Weighted clusters for the spin-1/2 Heisenberg model on the checkerboard lattice, J = (0.6, −1)

Spins 1/2 sit on the infinite checkerboard lattice (a square lattice with both diagonals in every other square). Its 2D cell has two sites (A1, A2), and A2(1,0) is A2 shifted by (1,0) cells. Each cell's six bonds form two symmetry classes:
class 1, J₁ = 0.6: A1–A2, A1–A2(1,0), A1–A2(0,1), A1–A2(1,1) (making a connected net)
class 2, J₂ = −1: A1–A1(0,1), A2–A2(1,0) (making chains)
H = Σ J Sᵢ·Sⱼ counts each bond once, with ħ = 1. Bound the ground-state energy per site, e.

Bounds are rounded outwards (lower ones down, upper ones up), and a tiny safety margin can shift even round values. Gaps and percentages come from the printed numbers.

Let c₁, c₂ be the means of ⟨S·S⟩ over each class. Then e = 1.2 c₁ − c₂. Adding angular momenta shows −c₂ ≥ −1/4 on a bond and 4c₁ ≥ −3/2 on a four-arm star (A1, A2, A2(1,0), A2(0,1), A2(1,1)). Multiplying by 1 and 0.3 and summing gives e ≥ −0.7000.

Any state bounds e from above. These repeat a unit along the given cell vectors, perhaps with commuting or disjoint gates on top, so that interval arithmetic can evaluate them on the infinite lattice.
optimized unit | repeated by | e ≤
two unentangled spins | (1,0) (0,1) | −0.55 + 10⁻⁶
two spins with 6 commuting gates exp(−iθSᶻSᶻ), one a bond, in local axes | (1,0) (0,1) | −0.6088
one 16-site cluster | (2,2) (2,−2) | −0.5973
one 16-site cluster joined by three 4-site gates | (2,−2) (1,3) | −0.6152

For Anderson's cluster bound, spread one cell's total couplings, 2.4 for c₁ and −2 for c₂, over the matching terms in a cluster, to make an operator W. Averaged over its symmetry copies, ⟨W⟩ = 2e in the ground state, so e ≥ λ/2 for its lowest eigenvalue λ. The weights can be tuned, and other terms added with weights that cancel over equivalent places, since neither changes that average. These are six of 50 clusters tried with tuned weights, each the best trade-off of bound and simplicity in its size range, except IV, picked as a weaker contrast:
I, A1 with four of its six neighbours: A1, A2, A2(1,0), A2(0,1), A2(1,1)
II, a class-2 bond with six of its eight neighbours: A1, A1(0,1), A2(0,1), A2(1,1), A2, A2(1,0), A2(0,2), A2(1,2)
III, A1 with its six neighbours and four further sites: A1, A1(0,1), A1(0,−1), A2, A2(1,0), A2(0,1), A2(1,1), A2(0,−1), A2(1,−1), A2(0,2), A2(1,2)
IV, a class-1 square with its eight neighbours: A1, A2, A1(−1,0), A2(0,1), A1(0,1), A1(0,−1), A2(1,0), A2(−1,0), A1(−1,1), A1(−1,−1), A2(1,1), A2(−1,1)
V, A1 with its six neighbours and six further sites: A1, A1(0,1), A1(0,−1), A1(0,2), A1(0,−2), A2, A2(1,0), A2(0,1), A2(1,1), A2(0,−1), A2(1,−1), A2(0,2), A2(1,2)
VI, a class-2 bond with its eight neighbours and six further sites: A1, A1(0,1), A2(0,1), A2(1,1), A1(0,−1), A1(0,2), A1(0,−2), A1(0,3), A2, A2(1,0), A2(0,2), A2(1,2), A2(0,−1), A2(1,−1), A2(0,3), A2(1,3)

The table has certified lower bounds on e, with the number of free weights in brackets. The gap is from a row's best bound to the best trial state's energy, relative to that energy's magnitude, 0.6152.
cluster | sites | bonds by class | equal weights | tuned weights | added pair terms | added four-site terms | gap | seconds
I | 5 | 4+2 | −0.7001 | none free | none free | none free | 14% | <0.1
II | 8 | 8+4 | −0.6816 | −0.6646 (3) | none free | −0.6645 (6) | 8.0% | 0.3
III | 11 | 12+6 | −0.6749 | −0.6543 (4) | −0.6516 (7) | −0.6512 (55) | 5.9% | 2
IV | 12 | 16+8 | −0.7075 | −0.6713 (2) | −0.6596 (4) | −0.6595 (28) | 7.2% | 1
V | 13 | 16+8 | −0.6989 | −0.6541 (6) | −0.6496 (12) | not run | 5.6% | 2
VI | 16 | 20+10 | −0.6912 | −0.6493 (9) | −0.6445 (21) | not run | 4.8% | 34
On VI, tuned weights close 55% of the gap from −0.6912 and added pair terms 6.3%. The 11 sites of III beat the 12 of IV by 0.0083.

Number the sites of III from 1 to 11. Each row's terms share its weight evenly.
for | terms | equal weight | mean in a ground state of that W | tuned weight
c₁ | 1–4, 1–5, 1–6, 1–7 | 0.8 | −0.358 | 0.99
c₁ | 2–6, 2–7, 3–4, 3–5 | 0.8 | −0.373 | 0.554
c₁ | 2–10, 2–11, 3–8, 3–9 | 0.8 | −0.359 | 0.856
c₂ | 1–2, 1–3 | −2/3 | 0.216 | −2.628
c₂ | 4–5, 6–7 | −2/3 | 0.250 | 0.417
c₂ | 8–9, 10–11 | −2/3 | 0.250 | 0.211
Equal weights let c₂ be 0.216 on 1–2 but 0.250 on the equivalent 8–9. Tuning gives these two terms the weights −1.3 and 0.11, and both means become 0.238 in a mixture of the tuned W's lowest states. For total Sᶻ = 1/2, 3/2, 5/2, 7/2, 9/2, W's lowest levels are −1.3085, −1.3085, −1.3085, −0.9366, −0.4721, and no other sector goes below the least of them. With these rounded weights, interval Cholesky factorization proves W ≥ −1.3086, so e ≥ −0.6543.

That optimum still tells apart operators that the lattice makes equivalent. Added terms equalize the set below, the best of up to four tried, using one of the three further free weights.
added terms | mean beforehand | weight
S·S on 1–8, 1–9, 1–10, 1–11 | −0.252 | 0.42
S·S on 2–4, 2–5, 3–6, 3–7 | −0.271 | −0.42
The six earlier weights are now 1.92, 0.1, 0.38, −2.62, 0.44, 0.18. With this rounding, W ≥ −1.3037, so e ≥ −0.6519, a gain of 0.0024. The table's −0.6516 comes from a separate certificate, with all seven free weights tuned to seven decimals.

The best lower bound is the table's entry for VI with added pair terms, whose certificate isn't printed. So −0.6445 ≤ e ≤ −0.6152, which is 0.0652 to 0.0945 below the unentangled state's −0.55. Quantum Monte Carlo on 968 sites at temperature 1/40 gives an uncertified −0.6220 ± 0.0001, 77% of the way from the lower bound to the upper.
uncertified mean | optimum of cluster VI | best trial state | difference × coefficient in e
c₁ | −0.3409 | −0.3221 | 0.0226
c₂ | 0.2353 | 0.2288 | 0.0065
The last column adds up to 0.0291, which differs from cluster VI's gap of 0.0293 owing to rounding.

Retuning cluster V, without added terms, at other values of J₁ gives these bounds, beside its uncertified means:
J₁ | e ≥ | c₁ | c₂
0 | −0.2501 | −0.04 | 0.25
0.2 | −0.3805 | −0.33 | 0.25
0.4 | −0.5162 | −0.34 | 0.24
0.8 | −0.7932 | −0.35 | 0.24
1 | −0.9329 | −0.35 | 0.23
1.4 | −1.2135 | −0.35 | 0.23
Used as a trial state at another J₁, the original ground state has energy e + (2c₁)(J₁ − 0.6), which can't be below that row's bound. Since e ≤ −0.6152, J₁ = 1.4 gives c₁ ≥ (−1.2135 + 0.6152)/1.6 ≥ −0.374 and J₁ = 0 gives c₁ ≤ (−0.2501 + 0.6152)/(−1.2) ≤ −0.304.